A sum of squares for a Heisenberg magnet on a graph of five sites and five bonds

Site i has spin sᵢ and spin vector Sᵢ (ħ = 1). Enclose the lowest eigenvalue E₀ of
  (a) H = S₁·S₂ + 2S₁·S₃ + 2S₂·S₃ + S₃·S₄ + S₄·S₅, with all spins 1/2
  (b) H = S₁·S₂ + 4S₁·S₃ + 4S₂·S₃ + S₃·S₄ + 4S₄·S₅, with all spins 1/2

Bounds are rounded outwards (lower ones down, upper ones up). Percentages come from the rounded numbers as printed.

(a) The aim is to write the energy as a constant plus squares A†A, whose means cannot be negative. Write [i j] for 4Sᵢ·Sⱼ. For spins ½, [i j]² = 3 − 2[i j] and [i j][j k] + [j k][i j] = 2[i k]. H is unchanged by the site permutation (1 2). Average the ground state over the group that this generates, and write ≃ between operators that then have equal means. Let K = 4H ≃ [1 2] + 4[1 3] + [3 4] + [4 5], and take
  A₁ = 9 + 2[1 3] + 2[2 3] + [3 4]
    A₁² = 108 + 28[1 3] + 28[2 3] + 16[3 4] + 8[1 2] + 4[1 4] + 4[2 4] ≃ 108 + 56[1 3] + 16[3 4] + 8[1 2] + 8[1 4]
  A₂ = 3 + [1 2] + [1 3] + [2 3]
    A₂² = 18 + 6[1 2] + 6[1 3] + 6[2 3] ≃ 18 + 6[1 2] + 12[1 3]
  A₃ = 9 + [3 4] + 3[4 5]
    A₃² = 111 + 16[3 4] + 36[4 5] + 6[3 5]
Let W = 4A₁² + 8A₂² + A₃², and compare it with the energy term by term:
operator | coefficient in W | in 80K
[1 2] | 4·8 + 8·6 = 80 | 80
[1 3] | 4·56 + 8·12 = 320 | 320
[3 4] | 4·16 + 16 = 80 | 80
[4 5] | 36 | 80
[1 4] | 4·8 = 32 | 0
[3 5] | 6 | 0
1 | 4·108 + 8·18 + 111 = 687 | 0
So 80K ≃ W − 687 + 44[4 5] − 32[1 4] − 6[3 5]. As ⟨W⟩ ≥ 0 and each bracket is −3 or 1, 4E₀ ≥ (−687 − 132 − 32 − 6)/80 = −10.7125.

For an upper bound, take 3a + 3b − c, where a = (1,3)(4,5), b = (2,3)(4,5), c = (1,5)(3,4) are products of singlets (↑↓ − ↓↑)/√2, with the free spin up. Between two of them, Sᵢ·Sⱼ is −3/4 or 3/4 times the overlap if their bonds link i to j in an odd or even number of steps, and otherwise 0. So
  ⟨a|H|a⟩ = (3/4)(−2 − 1) = −9/4
  ⟨a|b⟩ = 1/2, ⟨a|H|b⟩ = (3/8)(1 − 2 − 2 − 1) = −3/2
  ⟨a|c⟩ = −1/2, ⟨a|H|c⟩ = (−3/8)(−2 − 1 − 1) = 3/2
  ⟨b|H|b⟩ = (3/4)(−2 − 1) = −9/4
  ⟨b|c⟩ = −1/4, ⟨b|H|c⟩ = (−3/16)(1 − 2 − 2 − 1 − 1) = 15/16
  ⟨c|H|c⟩ = (3/4)(−1) = −3/4
and ⟨H⟩ = [9·(−9/4) + 18·(−3/2) − 6·(3/2) + 9·(−9/4) − 6·(15/16) − 3/4]/[9 + 18·(1/2) − 6·(−1/2) + 9 − 6·(−1/4) + 1] = −2.55.

Hence −2.6782 ≤ E₀ ≤ −2.55, a gap of 5.0% of the trial energy's depth below the spectrum's mean (at 0). Numerically (uncertified) E₀ ≈ −2.5695, so the lower bound has 85% of the slack.

(b) Average as before. Let K = 4H ≃ [1 2] + 8[1 3] + [3 4] + 4[4 5], and take
  A₁ = 3 + [4 5]
    A₁² = 12 + 4[4 5]
  A₂ = 21 + 5[1 3] + 5[2 3] + [3 4]
    A₂² = 594 + 160[1 3] + 160[2 3] + 40[3 4] + 50[1 2] + 10[1 4] + 10[2 4] ≃ 594 + 320[1 3] + 40[3 4] + 50[1 2] + 20[1 4]
Let W = 40A₁² + A₂²:
operator | in W | in 40K
[1 2] | 50 | 40
[1 3] | 320 | 320
[3 4] | 40 | 40
[4 5] | 40·4 = 160 | 160
[1 4] | 20 | 0
1 | 40·12 + 594 = 1074 | 0
So 40K ≃ W − 1074 − 10[1 2] − 20[1 4]. Thus 4E₀ ≥ (−1074 − 10 − 20)/40 = −138/5 = −27.6.

For an upper bound, take the state with
  S₁ + S₂ (spin 1) and S₃ coupled to spin 1/2 up, with scalar product −1 and ⟨S₁ᶻ⟩ = ⟨S₂ᶻ⟩ = 1/3, ⟨S₃ᶻ⟩ = −1/6
  the singlet S₄·S₅ = −3/4
In a group of sites at its largest spin p, Sᵢ acts as sᵢ/p times the group's spin, and an inner bond gives sᵢsⱼ. The moments follow from a rule: if spins p and q are coupled to total spin S with Sᶻ = S, the first has the mean z component [S(S+1) + p(p+1) − q(q+1)]/(2S + 2). A bond between separate factors of the state gives ⟨Sᵢᶻ⟩⟨Sⱼᶻ⟩. This gives ⟨H⟩ = 1/4 + 4·(−1/2) + 4·(−1/2) + 4·(−3/4) = −27/4 = −6.75.

Hence −6.9 ≤ E₀ ≤ −6.75, a gap of 2.2% of the trial energy's depth below the spectrum's mean (at 0). Numerically E₀ ≈ −6.7730, so the lower bound has 85% of the slack.